The ⁵W terms of h¹⁶ with Coulomb repulsion on a sphere: a test of Hund's first rule by pair counting

16 electrons occupy the 22 states of one l = 5 shell, without spin–orbit coupling. With n_λ the number of pairs of orbital angular momentum λ,
H = 100 n₀ + 24 n₁ + 26 n₂ + n₃ + 4 n₄ − 11 n₅ − 5 n₆ − 16 n₇ − 5 n₈ − 14 n₉ + 21 n₁₀,
scaled and rounded from Coulomb repulsion on a sphere's surface, less its monopole part. Bound E, the lowest of the three ⁵W terms, and compare it with the term that Hund's rules pick.

Bounds are rounded outwards (lower ones down, upper ones up), the certificate's collected terms down, and the distance to Hund's term up. Gaps and percentages come from the printed numbers.

Hund's term ⁷U occurs once and contains the determinant with m = 5, …, −5 up and m = 5, 4, 3, 2, 1 down. That has n₀ = 5/11, n₁ = 48/11, n₂ = 25/11, n₃ = 413/39, n₄ = 45/11, n₅ = 52/3, n₆ = 65/11, n₇ = 420/17, n₈ = 85/11, n₉ ≈ 33.01 and n₁₀ = 105/11, so, from the unrounded numbers, E(⁷U) ≈ −679.57.

Minimizing ⟨H⟩ over mean n_λ ≥ 0, under conditions that every state obeys, bounds E from below. Of the 120 pairs, spin 2 makes Y = n₁ + n₃ + n₅ + n₇ + n₉ = S(S + 1)/2 + 3·16·14/8 = 87 triplets. L = 17 fixes X = 2 n₁ + 6 n₂ + 12 n₃ + 20 n₄ + 30 n₅ + 42 n₆ + 56 n₇ + 72 n₈ + 90 n₉ + 110 n₁₀ at 306 + 16·14·30 = 7026. So E ≥ −1557.0, at n₆ = 37/5, n₇ = 87 and n₈ = 128/5. The squares of the charge and spin multipoles of rank k ≤ 10 can't be negative: G_k = 16 + 2 Σ R_k n_λ ≥ 0 and G′_k = 48 + 2 (Σ_(λ odd) − 3 Σ_(λ even)) R_k n_λ ≥ 0, with the 6j symbol R_k = 11(−1)^λ{5 5 λ; 5 5 k}. The six holes form pairs too. In a channel of w = 2λ + 1 (singlet) or 3(2λ + 1) (triplet) states, reordering the operators counts h_λ = n_λ + w(1 − 2·16/22) ≥ 0 of them, so n₀ ≥ 5/11, n₁ ≥ 45/11, n₂ ≥ 25/11, n₃ ≥ 105/11, n₄ ≥ 45/11, n₅ ≥ 15, n₆ ≥ 65/11, n₇ ≥ 225/11, n₈ ≥ 85/11, n₉ ≥ 285/11 and n₁₀ ≥ 105/11. With v particles unpaired (the seniority), the quasi-spin Casimir gives n₀ = (16 − v)(8 − v)/44. Only v = 6 occurs here, so n₀ = 5/11.

Each step imposes the violated condition that raises the bound most. Only the closest runners-up are named, and bounds come from the unrounded minima.
1. G₂ = 16 + (390 n₀ + 351 n₁ + 277 n₂ + 176 n₃ + 60 n₄ − 55 n₅ − 149 n₆ − 198 n₇ − 174 n₈ − 45 n₉ + 225 n₁₀)/195 is −101 there. Imposing G₂ ≥ 0 gives E ≥ −1047.8, at n₄ ≈ 28.58, n₅ ≈ 26.02, n₆ ≈ 4.42 and n₉ ≈ 60.98. In its place, n₁₀ ≥ 105/11 would give −1308.9, n₃ ≥ 105/11 would give −1383.1 and n₁ ≥ 45/11 would give −1393.4.
2. G₄ = 16 + (234 n₀ + 156 n₁ + 36 n₂ − 69 n₃ − 107 n₄ − 60 n₅ + 36 n₆ + 96 n₇ + 36 n₈ − 108 n₉ + 36 n₁₀)/117 is −78.4 there. Imposing G₄ ≥ 0 gives E ≥ −770.0, at n₃ ≈ 25.95, n₆ ≈ 22.39, n₇ ≈ 26.10, n₉ ≈ 34.95 and n₁₀ ≈ 10.61. In its place, n₁₀ ≥ 105/11 would give −895.8, G′₉ (which was −50) would give −968.7 and n₁ ≥ 45/11 would give −972.8.
3. G₆ = 16 + (13260 n₀ + 3978 n₁ − 5066 n₂ − 5032 n₃ + 2040 n₄ + 5015 n₅ − 1271 n₆ − 4878 n₇ + 4614 n₈ − 1665 n₉ + 225 n₁₀)/6630 is −35.6 there. Imposing G₆ ≥ 0 gives E ≥ −728.4, at n₁ ≈ 16.19, n₃ ≈ 2.96, n₅ ≈ 4.03, n₆ = 33, n₇ ≈ 8.59 and n₉ ≈ 55.22. In its place, n₅ ≥ 15 would give −730.4.
4. Imposing n₀ ≥ 5/11 gives E ≥ −701.9, at n₀ = 5/11, n₁ ≈ 15.50, n₃ ≈ 3.35, n₅ ≈ 4.00, n₆ = 358/11, n₇ ≈ 8.97 and n₉ ≈ 55.17. In its place, G₁₀ (which was −12) would give −709.6.
5. G₁₀ = 16 + (352716 n₀ − 293930 n₁ + 203490 n₂ − 116280 n₃ + 54264 n₄ − 20349 n₅ + 5985 n₆ − 1330 n₇ + 210 n₈ − 21 n₉ + n₁₀)/176358 is −10.6 there. Imposing G₁₀ ≥ 0 gives E ≥ −685.9, at n₀ = 5/11, n₁ ≈ 12.49, n₄ ≈ 13.06, n₅ ≈ 4.18, n₆ ≈ 16.02, n₇ ≈ 22.63, n₉ ≈ 47.70 and n₁₀ ≈ 3.46. In its place, n₁₀ ≥ 105/11 would give −687.2.
6. G′₃ = 48 + (2730 n₀ − 728 n₁ + 1232 n₂ − 43 n₃ − 805 n₄ + 420 n₅ − 1036 n₆ + 56 n₇ + 924 n₈ − 420 n₉ − 900 n₁₀)/455 is −73.1 there. Imposing G′₃ ≥ 0 gives E ≥ −683.1, at n₀ = 5/11, n₁ ≈ 2.69, n₃ ≈ 16.37, n₅ ≈ 16.69, n₆ ≈ 12.69, n₇ ≈ 20.09, n₈ ≈ 8.53, n₉ ≈ 31.17 and n₁₀ ≈ 11.33. In its place, n₂ ≥ 25/11 would give −683.2.
7. Imposing n₂ ≥ 25/11 gives E ≥ −680.4, at n₀ = 5/11, n₁ ≈ 6.09, n₂ = 25/11, n₃ ≈ 12.70, n₅ ≈ 11.64, n₆ ≈ 13.75, n₇ ≈ 17.56, n₈ ≈ 10.27, n₉ ≈ 39.00 and n₁₀ ≈ 6.26. In its place, n₄ ≥ 45/11 would give −682.9.
8. Imposing n₁₀ ≥ 105/11 gives E ≥ −675.8, at n₀ = 5/11, n₁ ≈ 3.77, n₂ = 25/11, n₃ ≈ 12.51, n₅ ≈ 16.41, n₆ ≈ 13.53, n₇ ≈ 19.49, n₈ ≈ 7.20, n₉ ≈ 34.83 and n₁₀ = 105/11. In its place, G₃ (which was −13) would give −676.6.
9. Imposing n₄ ≥ 45/11 gives E ≥ −672.5, at n₀ = 5/11, n₁ ≈ 3.93, n₂ = 25/11, n₃ ≈ 10.55, n₄ = 45/11, n₅ ≈ 15.16, n₆ ≈ 9.79, n₇ ≈ 22.82, n₈ ≈ 6.85, n₉ ≈ 34.55 and n₁₀ = 105/11. In its place, n₁ ≥ 45/11 would give −672.8.
10. Imposing n₁ ≥ 45/11 gives E ≥ −671.0, at n₀ = 5/11, n₁ = 45/11, n₂ = 25/11, n₃ ≈ 10.12, n₄ = 45/11, n₅ ≈ 15.59, n₆ ≈ 9.81, n₇ ≈ 22.59, n₈ ≈ 6.82, n₉ ≈ 34.61 and n₁₀ = 105/11. In its place, n₈ ≥ 85/11 would give −672.3.
11. Imposing n₈ ≥ 85/11 gives E ≥ −668.8, at n₀ = 5/11, n₁ = 45/11, n₂ = 25/11, n₃ ≈ 10.16, n₄ = 45/11, n₅ = 835/52, n₆ = 98/11, n₇ ≈ 22.47, n₈ = 85/11, n₉ ≈ 34.22 and n₁₀ = 105/11. In its place, G₅ (which was −2.3) would give −670.1.
12. G₅ = 16 − (156 n₀ + 78 n₁ − 22 n₂ − 72 n₃ − 40 n₄ + 33 n₅ + 59 n₆ − 6 n₇ − 66 n₈ + 45 n₉ − 9 n₁₀)/78 is −0.79 there. Imposing G₅ ≥ 0 gives E ≥ −668.4, at n₀ = 5/11, n₁ = 45/11, n₂ = 25/11, n₃ ≈ 9.92, n₄ ≈ 4.74, n₅ ≈ 15.82, n₆ ≈ 8.26, n₇ ≈ 23.02, n₈ = 85/11, n₉ ≈ 34.15 and n₁₀ = 105/11.
Now all 31 hold. For a certificate, subtract the conditions with rounded multipliers, collect terms, and give all 120 pairs the lowest coefficient:
H ≥ H − 8.992 G₂ − 1.851 G₄ − 75.83 h₀ − 9.241 h₂ − 11.27 h₁₀ − 11.94 h₁ − 1.625 h₈ − 0.5232 G₅ + 9.514 (Y − 87) + 0.04369 (X − 7026)
≥ −1092.0932 + 3.5304 n₀ + 3.5309 n₁ + 3.5307 n₂ + 3.5310 n₃ + 3.5315 n₄ + 3.5314 n₅ + 3.5320 n₆ + 3.5319 n₇ + 3.5320 n₈ + 3.5316 n₉ + 3.5306 n₁₀
≥ −1092.0932 + 120·3.5304 ≥ −668.5. The unrounded certificate, which isn't printed, proves the stronger −668.4.

The best ⁵W vector in 7 determinants, with n_λ ≈ 0.45, 4.14, 2.27, 10.29, 4.22, 16.84, 6.49, 23.76, 8.97, 31.96, 10.59, gives E ≤ −636.6. Its excess of 31.9 over −668.5 comes from the certificate's terms (multiplier times value in the unrounded state), led by 11.27·1.05 for h₁₀ (37%), 8.992·1.19 for G₂ (34%), 1.851·2.58 for G₄ (15%), 1.625·1.24 for h₈ (6%) and 0.5232·3.42 for G₅ (6%). The linear program (10 ms) leaves a gap of 74% of 43.0, that vector's distance to ⁷U. For O cubic in the fermion operators, O†O + OO† ≥ 0 has no three-body part. These T1 and T2 conditions (0.2 s) raise the bound to −652.3 (gap 37%).
So 27.2 ≤ E − E(⁷U) ≤ 43.0, with the lower bound from the run with T1 and T2, whose own certificate isn't printed. The ⁵W terms obey Hund's first rule, as is proved from step 8 on.

Lower and upper bounds on the lowest term of each of these types, measured from ⁷U:
term | how many | linear program | + T1, T2 | at most
⁵Q | 15 | 18.0 | 30.5 | 49.5
⁵R | 11 | 16.6 | 28.8 | 41.8
⁵T | 10 | 15.3 | 26.9 | 40.1
⁵U | 6 | 14.0 | 25.7 | 46.5
⁵V | 5 | 12.6 | 26.4 | 36.1
⁵W | 3 | 11.1 | 27.2 | 43.0
⁵X | 2 | 9.6 | 28.5 | 49.2
⁵Y | 1 | 10.3 | 30.7 | 52.6
⁵Z | 1 | 14.0 | 34.9 | 55.0